Levels of a harmonic trap with a Gaussian plug, bounded by its classical partition function

In the continuum in three dimensions, H = −½∇² + V(r) (ħ = 1, unit mass), with V(r) = r²/2 + 20e^(−0.5r²). Bound the lowest level E for ℓ = 0, 1, 2, 3, 5, 6 and 7, from integrals of the Boltzmann factor e^(−tV). Errors, in brackets, are relative to the kinetic energy.

Bounds are rounded outwards (lower ones down, upper ones up). Errors come from the printed numbers, unless stated otherwise.

Dividing out r^ℓ makes each of these levels a ground state in D = 3 + 2ℓ dimensions. There the classical partition function is Z = cJ/(0.5t)^(D/2), with J = ∫r^(D−1) e^(−tV) dr and c = 2^(1−D)/Γ(D/2). Golden–Thompson gives e^(−tE) ≤ Z for every t (Symanzik's bound). One can instead bound the kinetic energy by the density's entropy (log-Sobolev), and then use Gibbs' variational principle. That raises the bound to E ≥ (D ln(e/2) − ln Z)/t, which is exact for an oscillator. For comparison, Hardy's inequality gives E ≥ min[V + 0.125(D − 2)²/r²]. From above, ψ = e^(−tV/2) has the energy ⟨V⟩ + 0.125t²⟨V′²⟩, where V′ = r − 20r e^(−0.5r²). Integrals are enclosed in interval arithmetic, and errors are measured from the middle of a validated node count's interval.

For ℓ = 0, D = 3, c = 1/(2√π) and 5.1822 < E < 5.1823, with a kinetic energy near 0.576.
- Hardy's inequality gives the minimum of V + 0.125/r², at r ≈ 2.5, so E ≥ 4.016 (202%).
- Symanzik, at t = 6.2: J ≈ 4.400×10⁻¹¹ and ln Z ≈ −26.809, so E ≥ 4.324 (149%).
- Log-Sobolev, at t = 3.9: J ≈ 5.5170×10⁻⁷, so tE is at least about 0.9206 + 16.6775, and E ≥ 4.512 (116%). Numerically, Gibbs' step causes 40% of the unrounded error.
- The trial state, at t = 1: ⟨V⟩ ≈ 4.6474 and ⟨V′²⟩ ≈ 5.03820, so E ≤ 5.278 (17%).

The log-Sobolev bound in the other sectors:
ℓ | c | t | J | ln Z | lower
1 | 1/(12√π) | 3.7 | 8.0426×10⁻⁶ | −16.3260 | 4.827 (70%)
2 | 1/(120√π) | 3.3 | 0.0002836 | −15.281 | 5.28 (37%)
3 | 1/(1680√π) | 2.9 | 0.01084 | −14.195 | 5.84 (20%)
5 | 1/(665280√π) | 2.5 | 3.703 | −14.122 | 7.24 (6.0%)
6 | 1/(17297280√π) | 2.3 | 80.55 | −13.898 | 8.04 (3.5%)
7 | 1/(518918400√π) | 2.2 | 1213.7 | −14.3483 | 8.893 (1.9%)

The other two lower bounds, the trial state's upper bound, and the true level with its uncertified kinetic energy:
ℓ | Hardy | Symanzik | trial state | E between | ⟨T⟩
1 | 4.18 (157%) | 4.501 (114%) | 5.530 (24%) | 5.3499 and 5.3500 | 0.745
2 | 4.50 (111%) | 4.76 (86%) | 5.91 (22%) | 5.674 and 5.675 | 1.06
3 | 4.96 (79%) | 5.09 (71%) | 6.39 (17%) | 6.136 and 6.137 | 1.48
5 | 6.23 (46%) | 5.94 (57%) | 7.61 (8.5%) | 7.393 and 7.394 | 2.54
6 | 7.00 (37%) | 6.44 (55%) | 8.33 (5.8%) | 8.148 and 8.149 | 3.12
7 | 7.84 (30%) | 6.99 (53%) | 9.11 (3.9%) | 8.9651 and 8.9652 | 3.72

Hardy beats Symanzik for ℓ = 5, 6 and 7, but never beats log-Sobolev here.